A lower bound from overlapping impurity models for a C₁₃H₁₃ non-Kekulé triradical with one hexagon in the Hubbard model

The molecule is C₁₃H₁₃, with the SMILES [CH2]C=C(C=C)c1cc([CH2])cc([CH2])c1. Its 13 carbons, numbered in that order, have one π orbital each, and the 13 bonds are 1–2–3–4–5, 6–7–8–9, 10–11–12, 3–6, 6–13, 8–10 and 11–13. The Hamiltonian is H = −t Σ hᵢⱼ + U Σ nᵢ↑nᵢ↓, where hᵢⱼ = Σσ (c†ᵢσ cⱼσ + h.c.) hops along a bond. Here t = 1 and U = 2, so energies are in units of t.

We bound E₀, the lowest energy of this finite lattice model with 13 π electrons, by writing H as small impurity models plus free electrons.

Bounds are rounded outwards (lower ones down, upper ones up). Gaps and their percentages come from the printed numbers.

The Hückel levels are ±2.311, ±1.863, ±1.414, ±1.089, ±1 and 0 (three times), so 13 free electrons leave an open shell, with three in the three orbitals at 0. The best determinant found, with Sᶻ = 3/2, gives −9.751 and a matrix-product state of bond dimension 320 gives E₀ ≤ −10.394. The difference, 0.643, serves as the correlation energy.

Let P be the spin-summed density matrix of free electrons at a temperature τ. For τ = 0.3, the best of seven tried for single atoms, the chemical potential is 0.00 and the occupations, each rounded from its full value, are over 1.99 (×2), 1.98, 1.95, 1.93, 1.00 (×3), 0.07, 0.05, 0.02 and under 0.01 (×2). In P, atom i is tied to just one other orbital, its bath fᵢ ∝ Σ Pᵢⱼcⱼ over j ≠ i. Since 2n↑n↓ = (n − 1)² + (n − 1), we take from H, for each atom, the two-orbital piece (nᵢ − 1)² − vΣσ(c†ᵢσfᵢσ + h.c.), with fᵢ normalized. What remains has no interaction, and the lowest energies of all the parts add up to a lower bound, although the fᵢ overlap. A piece's lowest energy is 0.5 − √(0.25 + 4v²). Below, fᵢ is row i of 100P, rounded and without its smallest entries, for the first of the equivalent atoms; v is tuned; and the slack is the piece's mean in the symmetry-averaged trial state less its bound.

atoms | fᵢ ∝ | v | energy ≥ | slack
1, 5 | 78c₂ − 15c₄ − 12c₆ | 0.33 | −0.3281 | 0.080
2, 4 | 78c₁ + 51c₃ − 15c₅ − 10c₇ − 10c₁₃ + 4c₁₀ | 0.64 | −0.8742 | 0.040
3 | 51c₂ + 51c₄ + 44c₆ − 5c₈ − 5c₁₁ | 0.4 | −0.4434 | 0.146
6 | 58c₇ + 58c₁₃ + 44c₃ − 19c₁₀ − 12c₁ − 12c₅ − 10c₉ − 10c₁₂ | 0.76 | −1.1002 | 0.049
7, 13 | 58c₆ + 52c₈ − 18c₁₁ − 10c₂ − 10c₄ | 0.28 | −0.2508 | 0.126
8, 11 | 61c₉ + 53c₁₀ + 52c₇ − 18c₁₃ − 8c₁₂ − 5c₃ | 1.06 | −1.6782 | 0.062
9, 12 | 61c₈ − 10c₆ − 8c₁₁ | 0.23 | −0.1795 | 0.113
10 | 53c₈ + 53c₁₁ − 19c₆ + 4c₂ + 4c₄ | 0.26 | −0.2214 | 0.129

The 13 pieces add up to at least −8.3866. H's one-body matrix less theirs has eigenvalues e = ±1.087, ±0.572, ±0.005, ±0.003, ±0.002 and 0 (three times), and the remainder is Σ e(n − 1) over those orbitals. With 13 electrons Σ e(n − 1) is at least −3.339, so E₀ ≥ −3.339 − 8.3866 = −11.7256. The 13 pieces' slacks add up to 1.166, which is 88% of the 1.3316 between this and the upper bound.

With P unrounded, τ sets how far the baths reach. A piece can also be a bond with its baths (orthogonalized to it and each other), any one-body terms and tuned shares of U. Each bound is found and verified in about 0.1 s for atoms and 0.5 s for bonds, and gaps are shares of the correlation energy.

τ | neighbours' share of Σ Pᵢⱼ², i ≠ j | E₀ ≥ from 13 atoms | gap | E₀ ≥ from 13 bonds | gap
0.1 | 94% | −11.700 | 203% | −10.945 | 86%
0.2 | 94% | −11.698 | 203% | −10.941 | 85%
0.3 | 95% | −11.692 | 202% | −10.925 | 83%
0.5 | 97% | −11.703 | 204% | −10.881 | 76%
0.7 | 98% | −11.762 | 213% | −10.858 | 72%
1 | 99% | −11.871 | 230% | −10.866 | 73%
2 | 99.9% | −12.053 | 258% | −10.977 | 91%

At τ = 0.7, the 17 connected triples with their baths (up to six orbitals, 22 s) give E₀ ≥ −10.622, a gap of 35%. Without baths, the bounds and gaps are −15.356 (772%) for atoms, −13.794 (529%) for bonds, −12.305 (297%) for triples and −11.393 (155%) for connected sets of four. At best, −10.622 ≤ E₀ ≤ −10.394. At other U, the best of those temperatures give:

U | best determinant | E₀ ≤ | τ | E₀ ≥ from atoms | gap | τ | E₀ ≥ from bonds | gap
0.5 | −13.8972 | −13.9441 | 0.1 | −14.3567 | 880% | 0.3 | −14.0751 | 279%
1 | −12.463 | −12.646 | 0.2 | −13.406 | 415% | 0.5 | −12.908 | 143%
4 | −6.003 | −7.177 | 0.7 | −9.058 | 160% | 1 | −7.827 | 55%
8 | −3.184 | −4.106 | 2 | −5.833 | 187% | 2 | −4.637 | 58%